What an optimal T2′ certificate looks like

Example 1: protonated hydrogen cyanide, in cc-pVDZ

Protonated hydrogen cyanide (CH₂N⁺, SMILES C#[NH+]). Its nuclei are fixed at these points, in Å:
C 0 0 0.6
N 0 0 −0.533
H3 0 0 1.675
H4 0 0 −1.548
We keep 10 electrons in 36 localized RHF/cc-pVDZ orbitals, and freeze 4 core electrons. Filled in Hartree–Fock: 1 = σ(C–N), 2 = πx(C–N), 3 = πy(C–N), 4 = σ(C–H3), 5 = σ(N–H4). Empty: 6 = σ*(C–N), 7 = πx*(C–N), 8 = πy*(C–N), 9 = σ*(C–H3), 10 = σ*(N–H4). Outer (empty, and beyond the valence shells): 11–19 = s, px, py, pz, dxy, dyz, dz², dxz, dx²−y² on C; 20–28 = s, px, py, pz, dxy, dyz, dz², dxz, dx²−y² on N; 29–32 = s, px, py, pz on H3; 33–36 = s, px, py, pz on H4.

H is the Hamiltonian in these orbitals, defined by its integrals rounded to doubles, and E₀ is its lowest singlet energy, in this finite basis and not the continuum. Energies are in millihartree, measured from the Hartree–Fock energy, rounded to −93.16832 hartree. Hartree–Fock means the solution that our iterations reach, which need not be the lowest. Bounds are proved, rounding errors included, and other numbers are only computed. The bounds are rounded outwards, and the windows between them come from the printed numbers. A solve can stop short of its optimum, usually by under 0.1 millihartree, so two solves of the same program can differ slightly.

A lower bound L comes from a semidefinite program that writes H − L as a sum of squares, plus terms that vanish at this electron number and spin. The P, Q and G conditions supply the squares O†O in which O is a sum of terms a_p a_q (P), of terms a†_p a†_q (Q), or of terms a†_p a_q and a constant (G). The T2′ condition supplies (C + u)†(C + u) + (C + v)(C + v)†, whose three-body parts cancel. Here C is a sum of cubic terms a†_p a_q a_r, and u and v are sums of single annihilators. We use the doublet part of T2′, in which C has spin ½ and is a sum of terms E_pq a_r, where E_pq = a†_p↑ a_q↑ + a†_p↓ a_q↓. The dual program minimizes the energy over one- and two-electron density matrices that give the vanishing terms a zero mean and no allowed square a negative one. No real state need have these relaxed density matrices. A square's mean is a quadratic form in its coefficients, so each condition says that this form's matrix has no negative eigenvalue. To write it, we normal-order the terms with respect to Hartree–Fock, and count distinct products of spin-orbital operators as orthonormal.

An upper bound comes from a trial state, for which we try two or more choices of orbitals and starting point, suggested by a rough solve with T2′, and keep the most promising. Apart from the bound, we compute the state's second-order perturbation correction, from a random sample of its terms if there are too many to sum. After the rough solve, each solve starts near the trial state's density matrices or from an earlier solution, so a relaxed value that hardly affects the lower bound can stay too close to the trial state's.

A selected-CI trial state of about 1 million determinants in localized orbitals gives E₀ ≤ −301.7, and second-order perturbation theory would lower its energy by 1.3. P, Q and G give E₀ ≥ −363.1, so the window between the bounds is 61.4 wide. Adding T2′ gives E₀ ≥ −305.0, a window of 3.3.

Where the energy is. The pair energy of two occupied orbitals is the mean of the terms of H that move an electron from each into the empty orbitals.
pair (a selection) | in the trial state | relaxed, with P, Q and G | relaxed, with T2′ too
1,1: σ(C–N), σ(C–N) | −12.8 | −21.1 | −13.1
1,2: σ(C–N), πx(C–N) | −24.4 | −30.3 | −24.8
1,4: σ(C–N), σ(C–H3) | −4.4 | −5.7 | −4.6
1,5: σ(C–N), σ(N–H4) | −6.2 | −7.0 | −6.4
2,3: πx(C–N), πy(C–N) | −44.9 | −49.4 | −45.4
2,5: πx(C–N), σ(N–H4) | −19.2 | −22.3 | −19.5
3,3: πy(C–N), πy(C–N) | −27.4 | −32.9 | −27.7
3,4: πy(C–N), σ(C–H3) | −11.8 | −13.7 | −12.0
4,4: σ(C–H3), σ(C–H3) | −28.6 | −35.0 | −29.0
5,5: σ(N–H4), σ(N–H4) | −26.1 | −33.9 | −26.5

Where the slack is. The certificate isn't unique, since a conserved quantity such as N̂ times an annihilator can be moved between C and u and v. We move all of those out of C, which makes its coefficients traceless. A block's weight is the sum of its squared coefficients, its rank counts its orthogonal squares that weigh over 1 millihartree, and its slack is the mean of its squares in the trial state. The slacks add up to the window, apart from rounding. A spin multiplet of squares counts once in the rank, and in full in the weight. With T2′, the ranks can depend on how many squares our solver starts with, and need not be what the optimum requires. With P, Q and G alone:
block | rank | weight | slack
singlet P | 490 | 81000 | 10.72
triplet P | 419 | 160000 | 10.52
singlet Q | 6 | 730 | 1.95
triplet Q | 1 | 18 | 0.04
singlet G | 158 | 64000 | 26.54
triplet G | 98 | 34000 | 11.54
With T2′:
block | rank | weight | slack
singlet P | 237 | 23000 | 0.05
triplet P | 209 | 30000 | 0.01
singlet Q | 0 | under 1 | 0.00
triplet Q | 0 | under 1 | 0.00
singlet G | 24 | 3900 | 0.35
triplet G | 14 | 230 | 0.00
T2′ | 49 | 97000 | 2.77

Dressed annihilators. The Hartree–Fock state is annihilated by a_s if s is empty and by a†_s if s is filled. So call a_s the leading term of s, in u if s is empty and in v if it is filled. Let Z be the Gram matrix of the T2′ squares' coefficients, shared equally between the two spins, and let W be its block on the leading terms. Column s of Z W⁻¹ defines a square τ_s with the coefficient 1 on the leading term of s and 0 on the other leading terms. With no repulsion, W could be f − μ on the empty orbitals and μ − f on the filled ones, for the Fock matrix f and a Fermi level μ. The table compares them, for the valence orbitals and one outer orbital of each type. It then gives, in thousandths, the trial state's mean of the leading term's square alone (n_s or 1 − n_s, for one spin), its mean of τ_s, and the mean of τ_s at the relaxed density matrices of P, Q and G, where a negative value is a violation. We start the solver with each W_ss near |f_ss − μ|. We stop it once the bound has settled, so a W_ss that hardly affects the bound can still be well off its optimal value.
orbital (a selection) | f_ss | W_ss | leading term alone | τ_s | τ_s, relaxed
1 σ(C–N) | −1556 | 777 | 12.2 | 0.19 | −7.8
2 πx(C–N) | −845 | 195 | 40.4 | 0.51 | −3.5
3 πy(C–N) | −845 | 195 | 40.4 | 0.51 | −3.5
4 σ(C–H3) | −1092 | 395 | 18.6 | 0.24 | −6.5
5 σ(N–H4) | −1207 | 497 | 16.4 | 0.21 | −7.2
6 σ*(C–N) | 891 | 981 | 9.9 | 0.09 | −2.9
7 πx*(C–N) | −52 | 151 | 33.5 | 0.39 | −7.7
8 πy*(C–N) | −52 | 151 | 33.5 | 0.39 | −7.7
9 σ*(C–H3) | 318 | 498 | 8.5 | 0.08 | −1.0
10 σ*(N–H4) | 257 | 438 | 9.3 | 0.09 | −0.9
11 outer s(C) | 518 | 765 | 1.1 | 0.03 | −0.2
12 outer px(C) | 401 | 634 | 1.5 | 0.03 | −0.1
15 outer dxy(C) | 1102 | 1280 | 1.5 | 0.02 | −0.6
20 outer s(N) | 1613 | 1745 | 1.2 | 0.02 | −0.3
21 outer px(N) | 726 | 891 | 2.7 | 0.04 | −0.3
24 outer dxy(N) | 1752 | 1868 | 2.0 | 0.02 | −0.8
29 outer s(H3) | 298 | 470 | 0.7 | 0.02 | 0.0
30 outer px(H3) | 1465 | 1532 | 0.6 | 0.01 | −0.1

Off the diagonal:
orbitals (a selection) | f_st | W_st
1,5 (occupied) | −131 | 114
1,4 (occupied) | −48 | 44
4,5 (occupied) | 28 | −26
20,26 (empty) | 670 | 637
26,33 (empty) | 578 | 508
16,25 (empty) | 540 | 512
17,32 (empty) | 457 | 445

Double excitations. If the state has the amplitude t on the excitation i↑ j↓ → a↑ b↓, then to first order τ_a needs the term −t E_bj a_i and τ_i the term t E_jb a_a, in order to vanish on it. First-order perturbation theory with the diagonal of f gives t = −(ai|bj)/Δ, where Δ = f_aa + f_bb − f_ii − f_jj. The trial state's counterpart is ⟨a†_a↑ a†_b↓ a_j↓ a_i↑⟩.
i,j → a,b (a selection) | (ai|bj) | Δ | first-order t | trial state | coefficient in τ_a | in τ_i
1,1 → 6,6: σ(C–N), σ(C–N) → σ*(C–N), σ*(C–N) | 151 | 4894 | −0.031 | −0.035 | 0.035 | −0.031
1,3 → 6,8: σ(C–N), πy(C–N) → σ*(C–N), πy*(C–N) | 114 | 3240 | −0.035 | −0.037 | 0.038 | −0.031
2,1 → 6,7: πx(C–N), σ(C–N) → σ*(C–N), πx*(C–N) | 33 | 3240 | −0.010 | −0.019 | 0.016 | −0.017
2,3 → 7,8: πx(C–N), πy(C–N) → πx*(C–N), πy*(C–N) | 120 | 1586 | −0.076 | −0.076 | 0.095 | −0.075
2,4 → 7,9: πx(C–N), σ(C–H3) → πx*(C–N), σ*(C–H3) | 34 | 2203 | −0.015 | −0.016 | 0.018 | −0.013
3,2 → 7,8: πy(C–N), πx(C–N) → πx*(C–N), πy*(C–N) | 15 | 1586 | −0.009 | −0.027 | 0.027 | −0.021
3,3 → 8,8: πy(C–N), πy(C–N) → πy*(C–N), πy*(C–N) | 149 | 1586 | −0.094 | −0.117 | 0.137 | −0.107
3,3 → 22,22: πy(C–N), πy(C–N) → outer py(N), outer py(N) | 65 | 3142 | −0.021 | −0.018 | 0.023 | −0.014
3,5 → 8,10: πy(C–N), σ(N–H4) → πy*(C–N), σ*(N–H4) | −51 | 2257 | 0.023 | 0.020 | −0.024 | 0.017
4,3 → 8,9: σ(C–H3), πy(C–N) → πy*(C–N), σ*(C–H3) | 16 | 2203 | −0.007 | −0.017 | 0.017 | −0.010
4,4 → 7,7: σ(C–H3), σ(C–H3) → πx*(C–N), πx*(C–N) | 45 | 2080 | −0.022 | −0.027 | 0.031 | −0.036
4,4 → 7,18: σ(C–H3), σ(C–H3) → πx*(C–N), outer dxz(C) | 44 | 3782 | −0.012 | −0.017 | 0.018 | −0.018
4,4 → 9,9: σ(C–H3), σ(C–H3) → σ*(C–H3), σ*(C–H3) | 151 | 2820 | −0.054 | −0.070 | 0.070 | −0.052
4,4 → 31,31: σ(C–H3), σ(C–H3) → outer py(H3), outer py(H3) | 71 | 5114 | −0.014 | −0.016 | 0.017 | −0.012
5,2 → 7,10: σ(N–H4), πx(C–N) → πx*(C–N), σ*(N–H4) | −18 | 2257 | 0.008 | 0.016 | −0.017 | 0.011
5,3 → 10,22: σ(N–H4), πy(C–N) → σ*(N–H4), outer py(N) | −54 | 3035 | 0.018 | 0.018 | −0.020 | 0.015
5,5 → 10,10: σ(N–H4), σ(N–H4) → σ*(N–H4), σ*(N–H4) | 157 | 2928 | −0.054 | −0.066 | 0.064 | −0.054

Other terms. These are the largest coefficients of E_pq a_r in some of the τ_s. Before each we give the integral (sr|pq), to which its product with a†_s contributes.

τ_4, led by σ(C–H3):
p,q,r | (sr|pq) | coefficient
9,9,4: σ*(C–H3), σ*(C–H3), σ(C–H3) | 659 | −0.19
30,30,4: outer px(H3), outer px(H3), σ(C–H3) | 621 | −0.19
32,32,4: outer pz(H3), outer pz(H3), σ(C–H3) | 643 | −0.19
31,31,4: outer py(H3), outer py(H3), σ(C–H3) | 621 | −0.19
29,9,9: outer s(H3), σ*(C–H3), σ*(C–H3) | −29 | 0.16
30,30,9: outer px(H3), outer px(H3), σ*(C–H3) | −119 | 0.15
31,31,9: outer py(H3), outer py(H3), σ*(C–H3) | −119 | 0.15
29,29,9: outer s(H3), outer s(H3), σ*(C–H3) | −66 | 0.12

τ_5, led by σ(N–H4):
p,q,r | (sr|pq) | coefficient
10,10,5: σ*(N–H4), σ*(N–H4), σ(N–H4) | 679 | −0.15
36,36,5: outer pz(H4), outer pz(H4), σ(N–H4) | 638 | −0.14
35,35,5: outer py(H4), outer py(H4), σ(N–H4) | 621 | −0.14
34,34,5: outer px(H4), outer px(H4), σ(N–H4) | 621 | −0.14
34,34,10: outer px(H4), outer px(H4), σ*(N–H4) | −104 | 0.13
35,35,10: outer py(H4), outer py(H4), σ*(N–H4) | −104 | 0.13
33,10,33: outer s(H4), σ*(N–H4), outer s(H4) | −47 | 0.12
33,10,10: outer s(H4), σ*(N–H4), σ*(N–H4) | −26 | 0.11

τ_9, led by σ*(C–H3):
p,q,r | (sr|pq) | coefficient
32,32,4: outer pz(H3), outer pz(H3), σ(C–H3) | −96 | −0.12
31,31,4: outer py(H3), outer py(H3), σ(C–H3) | −119 | −0.08
32,9,32: outer pz(H3), σ*(C–H3), outer pz(H3) | 116 | 0.08
30,30,4: outer px(H3), outer px(H3), σ(C–H3) | −119 | −0.08
29,29,4: outer s(H3), outer s(H3), σ(C–H3) | −66 | −0.07
9,4,9: σ*(C–H3), σ(C–H3), σ*(C–H3) | −30 | −0.07
32,32,9: outer pz(H3), outer pz(H3), σ*(C–H3) | 690 | 0.07
9,4,4: σ*(C–H3), σ(C–H3), σ(C–H3) | 151 | 0.07

τ_10, led by σ*(N–H4):
p,q,r | (sr|pq) | coefficient
36,36,5: outer pz(H4), outer pz(H4), σ(N–H4) | −80 | −0.09
10,5,10: σ*(N–H4), σ(N–H4), σ*(N–H4) | −14 | −0.08
10,5,5: σ*(N–H4), σ(N–H4), σ(N–H4) | 157 | 0.06
34,27,10: outer px(H4), outer dxz(N), σ*(N–H4) | −5 | −0.06
35,25,10: outer py(H4), outer dyz(N), σ*(N–H4) | −5 | −0.06
33,33,10: outer s(H4), outer s(H4), σ*(N–H4) | 443 | 0.06
36,10,36: outer pz(H4), σ*(N–H4), outer pz(H4) | 118 | 0.06
33,33,5: outer s(H4), outer s(H4), σ(N–H4) | −65 | −0.06

How the squares rebuild H. The term a†_s↑ a†_p↓ a_q↓ a_r↑ has the coefficient (sr|pq) in H. The T2′ squares supply it through products of a cubic term with a single operator from u or v, which can carry any of the four indices, and through products of two cubic terms. Up to rounding, the parts in each row add up to the integral.
integral (a selection) | value | single s | single r | single p | single q | two cubic terms | P | Q and G
(1,2|1,2) | 94 | 34 | 7 | 34 | 7 | 9 | 1 | 4
(1,3|6,8) | 62 | 21 | 14 | 9 | 7 | 8 | 0 | 3
(1,6|1,6) | 151 | 24 | 37 | 24 | 37 | 11 | 2 | 16
(4,9|32,9) | 78 | −31 | 8 | 3 | 12 | 30 | 34 | 22
(5,10|5,10) | 157 | 27 | 33 | 27 | 33 | 12 | 14 | 11
(5,10|36,10) | −80 | 37 | −7 | −4 | −16 | −41 | −26 | −24
(9,32|9,32) | 116 | −2 | 40 | −2 | 40 | −5 | 44 | 0
(10,36|10,36) | 118 | −1 | 36 | −1 | 36 | −2 | 51 | 1

Example 2: the methaniminium ion with its H3–C–N–H5 dihedral at 0°, in cc-pVDZ

The definitions and methods carry over from above, with every symbol now referring to this example.

The methaniminium ion (CH₄N⁺, SMILES C=[NH2+]), with its H3–C–N–H5 dihedral at 0°. Its nuclei are fixed at these points, in Å:
C 0 0 0.665
N 0 0 −0.595
H3 −0.019 0.931 1.229
H4 0.019 −0.931 1.229
H5 −0.018 0.867 −1.14
H6 0.018 −0.867 −1.14
We keep 12 electrons in 46 localized RHF/cc-pVDZ orbitals, and freeze 4 core electrons. Filled in Hartree–Fock: 1 = σ(C–N), 2 = π(C–N), 3 = σ(C–H3), 4 = σ(C–H4), 5 = σ(N–H5), 6 = σ(N–H6). Empty: 7 = σ*(C–N), 8 = π*(C–N), 9 = σ*(C–H3), 10 = σ*(C–H4), 11 = σ*(N–H5), 12 = σ*(N–H6). Outer (empty, and beyond the valence shells): 13–21 = s, px, py, pz, dxy, dyz, dz², dxz, dx²−y² on C; 22–30 = s, px, py, pz, dxy, dyz, dz², dxz, dx²−y² on N; 31–34 = s, px, py, pz on H3; 35–38 = s, px, py, pz on H4; 39–42 = s, px, py, pz on H5; 43–46 = s, px, py, pz on H6.

Energies are in millihartree, measured from the Hartree–Fock energy, rounded to −94.39507 hartree.

A selected-CI trial state of about 1 million determinants in localized orbitals gives E₀ ≤ −322.4, and second-order perturbation theory would lower its energy by 5.6. P, Q and G give E₀ ≥ −404.9, so the window between the bounds is 82.5 wide. Adding T2′ gives E₀ ≥ −330.8, a window of 8.4.

Where the energy is.
pair (a selection) | in the trial state | relaxed, with P, Q and G | relaxed, with T2′ too
1,1: σ(C–N), σ(C–N) | −17.4 | −27.3 | −18.0
1,2: σ(C–N), π(C–N) | −29.5 | −36.1 | −30.3
2,2: π(C–N), π(C–N) | −28.2 | −34.3 | −28.7
2,5: π(C–N), σ(N–H5) | −20.0 | −24.3 | −20.9
3,3: σ(C–H3), σ(C–H3) | −28.0 | −34.9 | −28.8
5,5: σ(N–H5), σ(N–H5) | −26.3 | −34.7 | −27.1
5,6: σ(N–H5), σ(N–H6) | −13.8 | −17.0 | −14.7

Where the slack is. With P, Q and G alone:
block | rank | weight | slack
singlet P | 814 | 99000 | 13.63
triplet P | 705 | 210000 | 13.91
singlet Q | 11 | 1100 | 3.25
triplet Q | 0 | under 1 | 0.00
singlet G | 247 | 82000 | 37.86
triplet G | 164 | 47000 | 13.71
With T2′:
block | rank | weight | slack
singlet P | 198 | 25000 | 0.13
triplet P | 164 | 31000 | 0.02
singlet Q | 0 | under 1 | 0.00
triplet Q | 0 | under 1 | 0.00
singlet G | 37 | 4600 | 0.81
triplet G | 29 | 420 | 0.00
T2′ | 50 | 130000 | 7.30

Dressed annihilators.
orbital (a selection) | f_ss | W_ss | leading term alone | τ_s | τ_s, relaxed
1 σ(C–N) | −1355 | 673 | 14.8 | 0.47 | −9.8
2 π(C–N) | −785 | 210 | 41.1 | 0.88 | −4.0
3 σ(C–H3) | −987 | 374 | 17.6 | 0.50 | −4.1
4 σ(C–H4) | −987 | 374 | 17.6 | 0.50 | −4.1
5 σ(N–H5) | −1118 | 498 | 16.5 | 0.45 | −6.5
6 σ(N–H6) | −1118 | 498 | 16.5 | 0.45 | −6.5
7 σ*(C–N) | 571 | 640 | 11.5 | 0.24 | −4.9
8 π*(C–N) | −78 | 67 | 34.0 | 0.80 | −10.1
9 σ*(C–H3) | 350 | 483 | 9.5 | 0.19 | −2.2
10 σ*(C–H4) | 350 | 483 | 9.5 | 0.19 | −2.2
11 σ*(N–H5) | 293 | 413 | 10.4 | 0.21 | −1.6
12 σ*(N–H6) | 293 | 413 | 10.4 | 0.21 | −1.6
13 outer s(C) | 771 | 935 | 0.9 | 0.06 | −0.1
14 outer px(C) | 433 | 602 | 1.4 | 0.07 | −0.2
17 outer dxy(C) | 1308 | 1417 | 2.0 | 0.07 | −1.1
22 outer s(N) | 1482 | 1573 | 1.0 | 0.05 | −0.2
23 outer px(N) | 758 | 868 | 3.4 | 0.09 | −0.5
26 outer dxy(N) | 1974 | 2017 | 2.1 | 0.07 | −1.1
31 outer s(H3) | 360 | 534 | 0.7 | 0.05 | 0.0
32 outer px(H3) | 1503 | 1569 | 0.8 | 0.02 | −0.1

Off the diagonal:
orbitals (a selection) | f_st | W_st
1,6 (occupied) | −157 | 137
5,6 (occupied) | −141 | 122
3,4 (occupied) | −105 | 92
1,4 (occupied) | −102 | 89
18,27 (empty) | 514 | 499
20,29 (empty) | 446 | 421
26,44 (empty) | 358 | 338
27,41 (empty) | −346 | −338

Double excitations.
i,j → a,b (a selection) | (ai|bj) | Δ | first-order t | trial state | coefficient in τ_a | in τ_i
1,1 → 7,7: σ(C–N), σ(C–N) → σ*(C–N), σ*(C–N) | 160 | 3852 | −0.042 | −0.047 | 0.049 | −0.043
1,2 → 7,8: σ(C–N), π(C–N) → σ*(C–N), π*(C–N) | 111 | 2633 | −0.042 | −0.046 | 0.049 | −0.042
2,1 → 7,8: π(C–N), σ(C–N) → σ*(C–N), π*(C–N) | 25 | 2633 | −0.009 | −0.018 | 0.015 | −0.017
2,2 → 8,8: π(C–N), π(C–N) → π*(C–N), π*(C–N) | 132 | 1414 | −0.093 | −0.132 | 0.158 | −0.127
2,2 → 23,23: π(C–N), π(C–N) → outer px(N), outer px(N) | 76 | 3086 | −0.025 | −0.021 | 0.027 | −0.018
2,3 → 8,9: π(C–N), σ(C–H3) → π*(C–N), σ*(C–H3) | 31 | 2044 | −0.015 | −0.016 | 0.021 | −0.017
2,5 → 8,11: π(C–N), σ(N–H5) → π*(C–N), σ*(N–H5) | −50 | 2118 | 0.024 | 0.022 | −0.028 | 0.022
3,3 → 8,8: σ(C–H3), σ(C–H3) → π*(C–N), π*(C–N) | 35 | 1818 | −0.019 | −0.022 | 0.020 | −0.031
3,3 → 32,32: σ(C–H3), σ(C–H3) → outer px(H3), outer px(H3) | 81 | 4980 | −0.016 | −0.019 | 0.021 | −0.013
3,3 → 34,34: σ(C–H3), σ(C–H3) → outer pz(H3), outer pz(H3) | 79 | 5538 | −0.014 | −0.017 | 0.019 | −0.010
4,4 → 10,10: σ(C–H4), σ(C–H4) → σ*(C–H4), σ*(C–H4) | 153 | 2674 | −0.057 | −0.075 | 0.074 | −0.059
5,6 → 11,12: σ(N–H5), σ(N–H6) → σ*(N–H5), σ*(N–H6) | 56 | 2822 | −0.020 | −0.019 | 0.020 | −0.014
6,2 → 12,23: σ(N–H6), π(C–N) → σ*(N–H6), outer px(N) | −60 | 2954 | 0.020 | 0.019 | −0.022 | 0.016
6,6 → 12,12: σ(N–H6), σ(N–H6) → σ*(N–H6), σ*(N–H6) | 163 | 2822 | −0.058 | −0.072 | 0.071 | −0.060

Other terms.

τ_5, led by σ(N–H5):
p,q,r | (sr|pq) | coefficient
42,42,5: outer pz(H5), outer pz(H5), σ(N–H5) | 641 | −0.18
41,41,5: outer py(H5), outer py(H5), σ(N–H5) | 648 | −0.18
40,40,5: outer px(H5), outer px(H5), σ(N–H5) | 633 | −0.16
11,11,5: σ*(N–H5), σ*(N–H5), σ(N–H5) | 678 | −0.15
40,40,11: outer px(H5), outer px(H5), σ*(N–H5) | −109 | 0.13
42,42,11: outer pz(H5), outer pz(H5), σ*(N–H5) | −102 | 0.11
39,11,39: outer s(H5), σ*(N–H5), outer s(H5) | −47 | 0.11
39,39,11: outer s(H5), outer s(H5), σ*(N–H5) | −71 | 0.10

τ_7, led by σ*(C–N):
p,q,r | (sr|pq) | coefficient
8,2,1: π*(C–N), π(C–N), σ(C–N) | 111 | 0.05
7,1,1: σ*(C–N), σ(C–N), σ(C–N) | 160 | 0.05
4,4,1: σ(C–H4), σ(C–H4), σ(C–N) | 82 | 0.04
3,3,1: σ(C–H3), σ(C–H3), σ(C–N) | 82 | 0.04
5,5,1: σ(N–H5), σ(N–H5), σ(C–N) | −115 | −0.04
6,6,1: σ(N–H6), σ(N–H6), σ(C–N) | −115 | −0.04
10,10,1: σ*(C–H4), σ*(C–H4), σ(C–N) | 79 | 0.04
9,9,1: σ*(C–H3), σ*(C–H3), σ(C–N) | 79 | 0.04

How the squares rebuild H.
integral (a selection) | value | single s | single r | single p | single q | two cubic terms | P | Q and G
(1,2|1,2) | 74 | 26 | 6 | 26 | 6 | 7 | 1 | 3
(1,2|1,29) | 58 | 10 | 1 | 11 | 29 | 3 | 0 | 4
(1,2|7,29) | −38 | −20 | −3 | −1 | −8 | −4 | 0 | −2
(1,7|1,7) | 160 | 28 | 36 | 28 | 36 | 10 | 2 | 19
(3,32|9,32) | −69 | −9 | −32 | 1 | −29 | 1 | −1 | 0
(4,10|37,10) | −69 | 11 | −6 | −3 | −15 | −23 | −16 | −18
(6,12|6,12) | 163 | 29 | 35 | 29 | 35 | 11 | 12 | 12
(9,33|9,33) | 98 | −2 | 39 | −2 | 39 | −3 | 27 | −1
(12,45|12,45) | 105 | −1 | 35 | −1 | 35 | −2 | 39 | 0

Example 3: the methaniminium ion with its H3–C–N–H5 dihedral at 30°, in 6-311G

The definitions and methods carry over from above, with every symbol now referring to this example.

The methaniminium ion (CH₄N⁺, SMILES C=[NH2+]), turned about its C–N bond so that the dihedral H3–C–N–H5 is 30° (from 0°). Its nuclei are fixed at these points, in Å:
C 0 0 0.665
N 0 0 −0.595
H3 0.223 0.904 1.229
H4 −0.223 −0.904 1.229
H5 −0.241 0.833 −1.14
H6 0.241 −0.833 −1.14
We keep 12 electrons in 36 localized RHF/6-311G orbitals, and freeze 4 core electrons. Filled in Hartree–Fock: 1 = σ(C–N), 2 = π(C–N), 3 = σ(C–H3), 4 = σ(C–H4), 5 = σ(N–H5), 6 = σ(N–H6). Empty: 7 = σ*(C–N), 8 = π*(C–N), 9 = σ*(C–H3), 10 = σ*(C–H4), 11 = σ*(N–H5), 12 = σ*(N–H6). Outer (empty, and beyond the valence shells): 13–20 = s, s′, px, py, pz, px′, py′, pz′ on C; 21–28 = s, s′, px, py, pz, px′, py′, pz′ on N; 29–30 = s, s′ on H3; 31–32 = s, s′ on H4; 33–34 = s, s′ on H5; 35–36 = s, s′ on H6.

Energies are in millihartree, measured from the Hartree–Fock energy, rounded to −94.34669 hartree.

A selected-CI trial state of about 1 million determinants in localized orbitals gives E₀ ≤ −234.6, and second-order perturbation theory would lower its energy by 1.6. P, Q and G give E₀ ≥ −296.4, so the window between the bounds is 61.8 wide. Adding T2′ gives E₀ ≥ −238.0, a window of 3.4.

Where the energy is.
pair (a selection) | in the trial state | relaxed, with P, Q and G | relaxed, with T2′ too
1,1: σ(C–N), σ(C–N) | −12.0 | −18.0 | −12.3
1,2: σ(C–N), π(C–N) | −22.9 | −27.3 | −23.2
2,2: π(C–N), π(C–N) | −24.8 | −28.6 | −25.1
2,6: π(C–N), σ(N–H6) | −13.9 | −17.2 | −14.2
3,4: σ(C–H3), σ(C–H4) | −7.9 | −10.6 | −8.2
4,4: σ(C–H4), σ(C–H4) | −19.9 | −25.5 | −20.2
5,6: σ(N–H5), σ(N–H6) | −9.9 | −12.3 | −10.2
6,6: σ(N–H6), σ(N–H6) | −19.3 | −25.2 | −19.6

Where the slack is. With P, Q and G alone:
block | rank | weight | slack
singlet P | 470 | 120000 | 6.98
triplet P | 371 | 200000 | 7.80
singlet Q | 12 | 1400 | 3.79
triplet Q | 0 | under 1 | 0.00
singlet G | 232 | 110000 | 32.18
triplet G | 156 | 100000 | 10.92
With T2′:
block | rank | weight | slack
singlet P | 165 | 21000 | 0.06
triplet P | 151 | 25000 | 0.02
singlet Q | 2 | 110 | 0.02
triplet Q | 0 | under 1 | 0.00
singlet G | 36 | 2800 | 0.20
triplet G | 32 | 880 | 0.00
T2′ | 40 | 210000 | 2.96

Dressed annihilators.
orbital (a selection) | f_ss | W_ss | leading term alone | τ_s | τ_s, relaxed
1 σ(C–N) | −1366 | 672 | 12.3 | 0.21 | −7.4
2 π(C–N) | −774 | 181 | 44.0 | 0.59 | −6.6
3 σ(C–H3) | −992 | 359 | 14.9 | 0.27 | −4.9
4 σ(C–H4) | −992 | 359 | 14.9 | 0.27 | −4.9
5 σ(N–H5) | −1117 | 486 | 14.1 | 0.22 | −6.0
6 σ(N–H6) | −1117 | 486 | 14.1 | 0.22 | −6.0
7 σ*(C–N) | 552 | 653 | 11.5 | 0.14 | −6.3
8 π*(C–N) | −99 | 73 | 39.5 | 0.52 | −11.4
9 σ*(C–H3) | 346 | 512 | 10.9 | 0.10 | −3.1
10 σ*(C–H4) | 346 | 512 | 10.9 | 0.10 | −3.1
11 σ*(N–H5) | 290 | 437 | 11.2 | 0.12 | −2.7
12 σ*(N–H6) | 290 | 437 | 11.2 | 0.12 | −2.7
13 outer s(C) | 1311 | 1520 | 1.1 | 0.04 | −0.2
15 outer px(C) | 439 | 630 | 1.5 | 0.04 | −0.4
21 outer s(N) | 2323 | 2461 | 1.2 | 0.04 | −0.4
23 outer px(N) | 609 | 755 | 3.9 | 0.05 | −0.8
29 outer s(H3) | 225 | 490 | 0.6 | 0.03 | −0.1

Off the diagonal:
orbitals (a selection) | f_st | W_st
1,6 (occupied) | −157 | 141
5,6 (occupied) | −137 | 123
3,4 (occupied) | −104 | 96
1,3 (occupied) | −103 | 94
21,22 (empty) | 6752 | 6691
13,14 (empty) | 4147 | 4106
14,25 (empty) | 882 | 867
14,21 (empty) | 709 | 699

Double excitations.
i,j → a,b (a selection) | (ai|bj) | Δ | first-order t | trial state | coefficient in τ_a | in τ_i
1,1 → 7,7: σ(C–N), σ(C–N) → σ*(C–N), σ*(C–N) | 164 | 3836 | −0.043 | −0.050 | 0.050 | −0.048
1,2 → 7,8: σ(C–N), π(C–N) → σ*(C–N), π*(C–N) | 111 | 2593 | −0.043 | −0.047 | 0.047 | −0.045
1,6 → 7,12: σ(C–N), σ(N–H6) → σ*(C–N), σ*(N–H6) | −55 | 3325 | 0.017 | 0.016 | −0.016 | 0.014
2,2 → 7,7: π(C–N), π(C–N) → σ*(C–N), σ*(C–N) | 29 | 2652 | −0.011 | −0.014 | 0.017 | −0.013
2,2 → 8,8: π(C–N), π(C–N) → π*(C–N), π*(C–N) | 128 | 1350 | −0.095 | −0.143 | 0.148 | −0.140
2,2 → 8,23: π(C–N), π(C–N) → π*(C–N), outer px(N) | −43 | 2058 | 0.021 | 0.018 | −0.022 | 0.017
2,2 → 23,23: π(C–N), π(C–N) → outer px(N), outer px(N) | 74 | 2766 | −0.027 | −0.021 | 0.028 | −0.016
2,3 → 8,9: π(C–N), σ(C–H3) → π*(C–N), σ*(C–H3) | 31 | 2013 | −0.015 | −0.020 | 0.024 | −0.023
2,6 → 8,12: π(C–N), σ(N–H6) → π*(C–N), σ*(N–H6) | −49 | 2082 | 0.024 | 0.024 | −0.027 | 0.025
3,2 → 8,9: σ(C–H3), π(C–N) → π*(C–N), σ*(C–H3) | 13 | 2013 | −0.006 | −0.018 | 0.018 | −0.011
3,4 → 9,10: σ(C–H3), σ(C–H4) → σ*(C–H3), σ*(C–H4) | 42 | 2676 | −0.016 | −0.017 | 0.017 | −0.011
4,4 → 8,8: σ(C–H4), σ(C–H4) → π*(C–N), π*(C–N) | 37 | 1786 | −0.021 | −0.021 | 0.021 | −0.030
4,4 → 10,10: σ(C–H4), σ(C–H4) → σ*(C–H4), σ*(C–H4) | 159 | 2676 | −0.059 | −0.082 | 0.077 | −0.065
5,2 → 11,23: σ(N–H5), π(C–N) → σ*(N–H5), outer px(N) | 61 | 2790 | −0.022 | −0.020 | 0.023 | −0.019
5,5 → 11,33: σ(N–H5), σ(N–H5) → σ*(N–H5), outer s(H5) | −35 | 2772 | 0.013 | 0.013 | −0.006 | 0.011
5,6 → 11,12: σ(N–H5), σ(N–H6) → σ*(N–H5), σ*(N–H6) | 56 | 2814 | −0.020 | −0.020 | 0.018 | −0.016
6,2 → 8,12: σ(N–H6), π(C–N) → π*(C–N), σ*(N–H6) | −14 | 2082 | 0.007 | 0.017 | −0.018 | 0.013
6,6 → 12,12: σ(N–H6), σ(N–H6) → σ*(N–H6), σ*(N–H6) | 167 | 2814 | −0.059 | −0.077 | 0.069 | −0.067

Other terms.

τ_1, led by σ(C–N):
p,q,r | (sr|pq) | coefficient
26,26,7: outer px′(N), outer px′(N), σ*(C–N) | −185 | 0.06
7,7,1: σ*(C–N), σ*(C–N), σ(C–N) | 733 | −0.06
1,1,1: σ(C–N), σ(C–N), σ(C–N) | 830 | −0.06
27,27,7: outer py′(N), outer py′(N), σ*(C–N) | −191 | 0.06
19,19,7: outer py′(C), outer py′(C), σ*(C–N) | 122 | −0.06
9,9,7: σ*(C–H3), σ*(C–H3), σ*(C–N) | 81 | −0.06
10,10,7: σ*(C–H4), σ*(C–H4), σ*(C–N) | 81 | −0.06
28,28,7: outer pz′(N), outer pz′(N), σ*(C–N) | −180 | 0.05

τ_10, led by σ*(C–H4):
p,q,r | (sr|pq) | coefficient
32,32,4: outer s′(H4), outer s′(H4), σ(C–H4) | −166 | −0.10
10,4,4: σ*(C–H4), σ(C–H4), σ(C–H4) | 159 | 0.08
32,4,32: outer s′(H4), σ(C–H4), outer s′(H4) | −90 | −0.07
19,10,10: outer py′(C), σ*(C–H4), σ*(C–H4) | −40 | −0.06
31,31,4: outer s(H4), outer s(H4), σ(C–H4) | −44 | −0.06
4,4,10: σ(C–H4), σ(C–H4), σ*(C–H4) | 648 | 0.06
10,10,4: σ*(C–H4), σ*(C–H4), σ(C–H4) | −24 | −0.05
10,4,10: σ*(C–H4), σ(C–H4), σ*(C–H4) | −24 | −0.05

How the squares rebuild H.
integral (a selection) | value | single s | single r | single p | single q | two cubic terms | P | Q and G
(1,2|1,2) | 67 | 21 | 5 | 21 | 5 | 7 | 0 | 8
(1,2|21,23) | 40 | 18 | 7 | 3 | 3 | 8 | 0 | 0
(1,2|22,26) | −27 | −9 | −9 | 0 | 0 | −8 | −1 | 0
(1,7|1,7) | 164 | 31 | 35 | 31 | 35 | 12 | 2 | 17
(2,5|2,5) | 38 | 1 | 14 | 1 | 14 | 3 | 1 | 6
(4,32|10,32) | −90 | −8 | −36 | 1 | −34 | −2 | −12 | 0
(6,12|6,12) | 167 | 32 | 35 | 32 | 35 | 7 | 15 | 12
(6,36|12,36) | −89 | −8 | −32 | 1 | −33 | −1 | −16 | 0
(10,32|10,32) | 115 | 0 | 14 | 0 | 14 | 2 | 84 | 0
(12,36|12,36) | 116 | −1 | 9 | −1 | 9 | 0 | 101 | 0